Replacing the long-range repulsion in a C₁₁H₁₁ radical with one square by a short-range lower bound

The molecule is C₁₁H₁₁, with the SMILES [CH2]C=C1C=CC1=CC=CC=C. Its 11 carbons, numbered in that order, have one π orbital each, and the 11 bonds are 1–2–…–11 and 3–6. The Hamiltonian is H = −t Σ hᵢⱼ + U Σ nᵢ↑nᵢ↓ + Σ Vᵢⱼ(nᵢ − 1)(nⱼ − 1), where hᵢⱼ = Σσ (c†ᵢσ cⱼσ + h.c.) hops along a bond. Here t = 2.4 eV and U = 11.26 eV. The geometry is idealized as flat, with bonds of 1.4 Å, regular rings, radial bonds from the rings and 120° angles in the chains; 1–2–3–6, 3–6–7–8, 6–7–8–9, 7–8–9–10 and 8–9–10–11 are trans. The last sum has each pair of atoms once. At r Å apart, Vᵢⱼ is Ohno's form U/√(1 + (Ur/14.4)²) rounded to 0.01 eV, which at the shortest distances gives 7.59 eV at 1.40 Å, 6.11 eV at 1.98 Å and 5.25 eV at 2.425 Å.

E₀ is the lowest energy of this finite Pariser–Parr–Pople model with 11 π electrons. How much of the repulsion can a short-range model keep, while staying below it as an operator?

Bounds are rounded outwards (lower ones down, upper ones up), and the uniform repulsion W is rounded down. Errors come from the printed numbers.

Up to one-body terms the repulsion is ½Σᵢⱼ Vᵢⱼnᵢnⱼ, with Vᵢᵢ = U. Some of its rows are:
atom 1: 11.26, 7.59, 5.25, 4.30, 3.24, 3.60, 2.93, 2.32, 1.98, 1.68, 1.49
atom 2: 7.59, 11.26, 7.59, 4.99, 3.98, 4.99, 3.98, 2.93, 2.44, 2.00, 1.74
atom 3: 5.25, 7.59, 11.26, 7.59, 6.11, 7.59, 4.99, 3.60, 2.79, 2.27, 1.91
atom 4: 4.30, 4.99, 7.59, 11.26, 7.59, 6.11, 3.98, 3.24, 2.50, 2.13, 1.79
atom 5: 3.24, 3.98, 6.11, 7.59, 11.26, 7.59, 4.99, 4.30, 3.08, 2.60, 2.10
atom 6: 3.60, 4.99, 7.59, 6.11, 7.59, 11.26, 7.59, 5.25, 3.67, 2.87, 2.31

Put xᵢ = nᵢ − 1, so that Σxᵢ = 0; all eigenvalues below are on such neutral vectors. If V − W is positive semidefinite on them, dropping ½x·(V − W)x can only lower the energy. This is Onsager's argument, and it leaves the repulsion W and a one-body potential. The simpler model's ground state, tried in the full H, also gives an upper bound. A uniform on-site W can be as large as V's least eigenvalue, 1.735 eV, whose charge pattern is (0.11, −0.29, 0.54, −0.33, 0.33, −0.54, 0.30, −0.14, 0.03, 0.004, −0.01). With W = 1.73 eV, the dropped term's mean in H's numerical ground state is spread over V's eigenvectors as follows.

eigenvalue v | ⟨x²⟩ along it | ½(v − 1.73)⟨x²⟩
1.735 | 0.6075 | 0.002
2.443 | 0.6307 | 0.225
2.693 | 0.5615 | 0.270
3.173 | 0.5039 | 0.364
3.830 | 0.4780 | 0.502
4.998 | 0.3692 | 0.603
5.948 | 0.2641 | 0.557
9.672 | 0.1560 | 0.619
12.979 | 0.0994 | 0.559
22.243 | 0.0434 | 0.445

A small semidefinite program then chooses, for each of three ranges, a W that is positive semidefinite on neutral vectors and makes that mean nearly least, and V − W ⪰ 0 is checked exactly after rounding. The table has each entry where some W isn't 0.

atom or pair | V | W on-site | W up to one bond | W up to two bonds
1 | 11.26 | 4.25 | 5.91 | 6.52
2 | 11.26 | 1.67 | 4.91 | 5.52
3 | 11.26 | 0.90 | 3.48 | 6.49
4 | 11.26 | 2.39 | 5.28 | 6.82
5 | 11.26 | 2.27 | 4.53 | 7.49
6 | 11.26 | 0.84 | 2.55 | 6.09
7 | 11.26 | 2.76 | 4.87 | 4.96
8 | 11.26 | 1.53 | 3.96 | 4.18
9 | 11.26 | 3.36 | 2.42 | 7.58
10 | 11.26 | 1.18 | 5.63 | 8.32
11 | 11.26 | 5.37 | 7.23 | 9.66
1–2 | 7.59 | 0 | 2.03 | 2.53
2–3 | 7.59 | 0 | 1.26 | 2.49
3–4 | 7.59 | 0 | 1.07 | 3.03
3–6 | 7.59 | 0 | 0.54 | 2.99
4–5 | 7.59 | 0 | 1.81 | 3.82
5–6 | 7.59 | 0 | 0.40 | 3.29
6–7 | 7.59 | 0 | 1.04 | 2.15
7–8 | 7.59 | 0 | 1.69 | 1.45
8–9 | 7.59 | 0 | 0.41 | 2.41
9–10 | 7.59 | 0 | 0.84 | 4.48
10–11 | 7.59 | 0 | 3.10 | 5.39
1–3 | 5.25 | 0 | 0 | 0.89
2–4 | 4.99 | 0 | 0 | 0.02
2–6 | 4.99 | 0 | 0 | 0.46
3–5 | 6.11 | 0 | 0 | 2.12
3–7 | 4.99 | 0 | 0 | 0.62
4–6 | 6.11 | 0 | 0 | 1.86
5–7 | 4.99 | 0 | 0 | 0.44
6–8 | 5.25 | 0 | 0 | 0.29
7–9 | 5.25 | 0 | 0 | 0.79
8–10 | 5.25 | 0 | 0 | 0.71
9–11 | 5.25 | 0 | 0 | 2.88

Each interacting model's energy is certified by Barta's inequality in Lieb's cone of spin-reflection-positive states, in about 3.6 s. The best determinant found gives −21.021 eV, which is 1.444 eV above the last row's upper bound. Errors are measured from that bound, as shares of this correlation energy.

W | largest eigenvalue of V − W | dropped term's mean in H's state | Σ⟨nᵢ↑nᵢ↓⟩ in the simpler model | E₀ ≥ | E₀ ≤ | lower bound's error
none (Hartree) | 22.24 | 7.358 | 2.67 | −31.826 | −20.080 | 648%
uniform on-site | 20.51 | 4.146 | 2.34 | −27.490 | −21.275 | 348%
on-site | 19.78 | 3.038 | 2.19 | −26.145 | −21.579 | 255%
up to one bond | 15.22 | 1.449 | 2.04 | −24.117 | −22.193 | 114%
up to two bonds | 8.36 | 0.506 | 1.92 | −23.008 | −22.423 | 38%
all of V | 0.00 | 0.000 | 1.86 | −22.466 | −22.465 | –

Cutting V off in the fluctuations x, while keeping the one-body potential, isn't safe. Taking U alone or U and the bonds' Vᵢⱼ as W leaves least eigenvalues of −9.53 and −10.03 eV in V − W, and gives energies of about −13.083 and −30.561 eV, the first of which is above E₀.